Contact wells on a line

(a) A particle on the line has H = −d²/dx² − Σgᵢδ(x − xᵢ) (ħ²/2m = 1), with g = (3, 1, 1/2) at the points 0, 1, 2. Enclose the lowest energy E₀.
(b) As in (a), with g = (3, 1, 3).

Bounds are rounded outwards (lower ones down, upper ones up). Gaps and percentages come from the rounded numbers as printed.

(a) At fixed values v on the wells, the least ∫(ψ′² + κ²ψ²) is κv·Mv. A stretch of length L adds coth κL to M's diagonal at both ends and −1/sinh κL between them, and a half-line adds 1. So E₀ ≥ −κ² exactly when κM − diag g ≥ 0, and as no off-diagonal entry is positive it is enough that κ(Mv)ᵢ ≥ gᵢvᵢ for one positive v. Rational e^κ makes M rational.

κ = ln 6 gives (coth, 1/sinh) = (37/35, 12/35) for L = 1. With v = (1, 1, 1),
  (12/7) ln 6 ≥ 3, as (Mv)₁ = 72/35 − 12/35 = 12/7
  (10/7) ln 6 ≥ 1, as (Mv)₂ = −12/35 + 74/35 − 12/35 = 10/7
  (12/7) ln 6 ≥ 1/2, as (Mv)₃ = −12/35 + 72/35 = 12/7
so E₀ ≥ −ln²6 > −3.22.

κ = ln 5 gives (coth, 1/sinh) = (13/12, 5/12) for L = 1. With v = (2, 1, 1),
  (15/4) ln 5 ≥ 6, as (Mv)₁ = 25/6 − 5/12 = 15/4
  (11/12) ln 5 ≥ 1, as (Mv)₂ = −5/6 + 13/6 − 5/12 = 11/12
  (5/3) ln 5 ≥ 1/2, as (Mv)₃ = −5/12 + 25/12 = 5/3
so E₀ ≥ −ln²5 > −2.60.

κ = ln(9/2) gives (coth, 1/sinh) = (85/77, 36/77) for L = 1. Then v = (3, 1, 0) has Mv = (450/77, 62/77, −36/77), and κv·Mv = (1350/77 + 62/77) ln(9/2) < 27 + 1 = Σgv². So E₀ ≤ −ln²(9/2) < −2.26.

So −2.60 ≤ E₀ ≤ −2.26, a gap of 14% of |E₀|. Numerically (uncertified) E₀ ≈ −2.356. On the same scale the lower bounds −3.22 and −2.60 miss it by 37% and 10%, and the upper by 4.1%.

(b) κ = ln(11/2) gives (coth, 1/sinh) = (125/117, 44/117) for L = 1. With v = (2, 1, 2),
  (440/117) ln(11/2) ≥ 6, as (Mv)₁ = 484/117 − 44/117 = 440/117
  (74/117) ln(11/2) ≥ 1, as (Mv)₂ = −88/117 + 250/117 − 88/117 = 74/117
  (440/117) ln(11/2) ≥ 6, as (Mv)₃ = −44/117 + 484/117 = 440/117
so E₀ ≥ −ln²(11/2) > −2.91.

κ = ln 5 gives (coth, 1/sinh) = (13/12, 5/12) for L = 1. Then v = (2, 1, 2) has Mv = (15/4, 1/2, 15/4), and κv·Mv = (15/2 + 1/2 + 15/2) ln 5 < 12 + 1 + 12 = Σgv². So E₀ ≤ −ln²5 < −2.59.

So −2.91 ≤ E₀ ≤ −2.59, a gap of 12% of |E₀|. Numerically (uncertified) E₀ ≈ −2.602. On the same scale the lower bound misses it by 12%, and the upper by 0.46%.